Densest packings on the cation lattice of the Th₃P₄ structure type that avoid given separations

The infinite cation lattice of the Th₃P₄ structure type has sites (1,0,−2), (−2,1,0), (2,3,0), (0,−2,1), (3,0,2), (0,2,3), repeated with periods (4,4,4), (4,−4,4) and (−4,4,4), with metric R² = x² + y² + z². Each site has an occupation n = 0 or 1. Pairs fall into symmetry classes, and no two particles may form a pair of an excluded class.

class | R² | example | pairs per site
1 | 14 | (−2,1,0) to (0,−2,1) | 4
2 | 20 | (−2,1,0) to (2,3,0) | 2
3 | 30 | (−2,1,0) to (3,0,2) | 4
4 | 46 | (6,1,0) to (0,−2,1) | 4

Bound the greatest density θ of this hard-core gas, over all configurations, when the excluded classes are {1}, {1, 2}, {1, 2, 3} or {1, 2, 3, 4}.

An inequality that holds in every state of a small cluster can be averaged over all the cluster's symmetry images. That makes it a linear constraint on θ = ⟨n⟩ and on each class's P = ⟨nᵢnⱼ⟩ in any configuration, periodic or not. Below, a, b, c, … are the values on a cluster's sites, in order, and brackets give the classes of their pairs.

Excluding {1}.
On the pair a (−2,1,0), b (0,−2,1) [excluded], ⟨(1−a)(1−b)⟩ = 1 − 2θ ≥ 0. Hence θ ≤ 1/2.
On the equilateral triangle a (1,0,−2), b (−2,1,0), c (0,−2,1) [all pairs excluded], only one particle fits, so 1 − 3θ ≥ 0. Hence θ ≤ 1/3.
With particles only where x ≡ 1 mod 2 (6-site cell, space group I-42d), θ = 1/3 is attained.

Excluding {1, 2}.
On (1,0,−2), (2,−5,0), (3,0,2) [ac excluded; ab, bc in a further class 3, with R² = 30], the integer N = a−b+c has ⟨N⟩ = θ and ⟨N²⟩ = 3θ − 4P₃, so N(N−1) ≥ 0 gives θ − 2P₃ ≥ 0. On a (1,0,−2), b (−2,1,0), c (2,3,0), d (0,−2,1), e (3,0,2), f (0,2,3) [ab, ac, ad, ae, bc, bd, bf, ce, cf, de, df, ef excluded; af, be, cd in 3], N = a+b+c+d+e+f has ⟨N⟩ = 6θ and ⟨N²⟩ = 6θ + 6P₃, so (N−1)(N−2) ≥ 0 gives 1 − 6θ + 3P₃ ≥ 0. Adding these two with weights 3 and 2 cancels P₃ and leaves 2 − 9θ ≥ 0. Hence θ ≤ 2/9.
With particles only where 4x − y − z ≡ 1, 5, 18 mod 20 (30-site cell, space group Cc), θ = 1/5, which is 1/45 short.

Excluding {1, 2, 3}.
On a (1,0,−2), b (−2,1,0), c (2,3,0), d (0,−2,1), e (3,0,2), f (0,2,3) [all pairs excluded], only one particle fits, so 1 − 6θ ≥ 0. Hence θ ≤ 1/6.
With particles only where y ≡ 1 mod 4 (6-site cell, space group I-4), θ = 1/6 is attained.

Excluding {1, 2, 3, 4}. The bound θ ≤ 1/6 still holds.
With the same packing, θ = 1/6 is attained.

excluded classes | sites in the largest cluster that the bound uses | upper bound | packing's density | gap relative to that density
{1} | 3 | 1/3 | 1/3 | 0
{1, 2} | 6 | 2/9 | 1/5 | 11%
{1, 2, 3} | 6 | 1/6 | 1/6 | 0
{1, 2, 3, 4} | 6 | 1/6 | 1/6 | 0